⁴⁸Ca in the f7/2–p3/2–p1/2–f5/2 shell model with pairing and quadrupole forces, spin 3

⁴⁸Ca is modelled as eight neutrons outside an inert ⁴⁰Ca core, in the finite basis of the orbits 0f7/2, 1p3/2, 1p1/2 and 0f5/2 at ε = 0, 2.1, 4 and 6.5 MeV. They interact only through pairing of time-reversed states, with G = 0.4 MeV (so that a J = 0 pair in one orbit gains (j + ½)G), and the force −0.12 MeV·(r₁r₂/b²)² P₂(cos θ₁₂) between distinct nucleons, for oscillator orbitals of length b. Bound E, the lowest of the 1,627 levels with spin I = 3.

Bounds are rounded outwards (lower ones down, upper ones up). Gaps come from the printed numbers, and each set of other percentages is rounded to sum to 100%, counting any unlisted rest.

Some diagonal elements of the interaction V, in MeV:
f7/2–f7/2, J = 0, 2, 4, 6: −2.18, −0.27, 0.19, 0.19
f7/2–p3/2, J = 2…5: −0.36, 0.18, 0.12, 0.27
f7/2–p1/2, J = 3, 4: 0, 0
p3/2–p3/2, J = 0, 2: −1.29, 0.29
p3/2–p1/2, J = 1, 2: 0.49, 0.10
p1/2–p1/2, J = 0: −0.40
Between J = 0 pairs in f7/2, p3/2, p1/2, f5/2, V ≈ [−2.18, −1.74, −0.80, −1.47; −1.74, −1.29, −1.25, −1.10; −0.80, −1.25, −0.40, −1.27; −1.47, −1.10, −1.27, −1.76].

Average over all determinants of (f7/2)⁸. Pair counts times means of the unrounded V are 28·0.0255 for f7/2–f7/2. With Σε = 0, this centroid, taken without regard to spin, is 0.71.

H is the sum over 28 pairs of V + (ε₁ + ε₂)/7, whose lowest eigenvalues are at least −4.703 (J = 0), −0.760 (J = 2), −0.370 (J = 4) and −0.249 (J = 2). So E ≥ 28·(−4.703) ≥ −131.69. By Yang's bound one pair state holds at most 8·14/(2·20) = 14/5 pairs, so filling the multiplets gives E ≥ (14/5)·(−4.703) + 14·(−0.760) + (56/5)·(−0.370) ≥ −27.96.

Minimizing ⟨H⟩ over two-body density matrices that obey necessary conditions gives a lower bound. Coupled to good angular momentum, the matrix has 94 entries, with ⟨I²⟩ = 12 (which fixes the spin only on average). D, Q and G require ⟨O†O⟩ ≥ 0 for O = aa, a†a† and a†a, and T1 and T2 require ⟨O†O + OO†⟩ ≥ 0 for a†a†a† and a†a†a, in blocks labelled by the rank of O. Where a row's optimum clearly violates a block not yet imposed, one is named.
conditions | blocks, largest size | E ≥ | gap | violated eigenvalue | time
D | 7, 8 | −70.07 | 1343% | G(1): −3.5 | 20 ms
DQ | 14, 8 | −69.96 | 1341% | G(1): −3.0 | 30 ms
DG | 15, 13 | −3.12 | 98% | Q(2): −0.062 | 50 ms
DQG | 22, 13 | −2.92 | 95% | T2(3/2): −0.14 | 70 ms
+T1 | 31, 28 | −2.44 | 86% | T2(3/2): −0.058 | 0.1 s
+T2 | 41, 89 | −1.58 | 70% | – | 2 s
From above, diagonalization (9,405 states, 1 s) gives 2.17. So −1.58 ≤ E ≤ 2.17 MeV, with the lower bound from the +T2 row, whose own certificate isn't printed. Gaps to that upper bound are shares of 5.38 MeV, the depth of V's lowest eigenvalue.

In the trial state, the DQG certificate's squares make up its gap of 5.09 MeV (G 83%, D 11%, Q 6%). Of its 8 G blocks, these matter most. Listed, from unrounded values, are the lowest eigenvalue at the DQ optimum, the MeV lost if the block is dropped, its squares' value in the trial state, and the main transitions in its leading square.
block | eigenvalue | loss | value | transitions
(3) | −3.00 | 2.9 | 2.21 | 25% p3/2→f7/2, 24% f7/2→f7/2, 12% p1/2→f7/2
(1) | −3.00 | 1.7 | 0.58 | 38% f5/2→f5/2, 32% f5/2→f7/2, 7% p3/2→p3/2
(2) | −3.00 | 0.89 | 0.91 | 26% p3/2→f7/2, 17% f5/2→f7/2, 14% f5/2→p3/2
(4) | −1.44 | 0.64 | 0.28 | 43% f5/2→p3/2, 25% p1/2→f7/2, 15% p3/2→f7/2
(5) | −1.44 | 0.064 | 0.26 | 32% p3/2→f7/2, 25% f7/2→f7/2, 18% f5/2→f5/2

The orbits' occupations (uncertified), and the number of pairs in the fullest J = 0 state:
optimum | f7/2 | p3/2 | p1/2 | f5/2 | pairs
DQ | 2.89 | 2.00 | 1.00 | 2.11 | 17.39
DQG | 5.52 | 1.47 | 0.50 | 0.51 | 2.03
+T1 | 5.89 | 1.32 | 0.44 | 0.35 | 1.95
+T2 | 6.21 | 1.16 | 0.34 | 0.28 | 1.70
diagonalization | 6.60 | 1.08 | 0.22 | 0.09 | 0.86

With ⟨H⟩ ≤ 2.17 added, the last rung proves that the lowest state has, on average, 3.90 to 7.81 nucleons in f7/2, 0.00 to 3.24 in p3/2, 0.00 to 1.81 in p1/2 and 0.00 to 1.72 in f5/2. So f7/2 holds at least 0.19 fewer than the 8 of simple filling.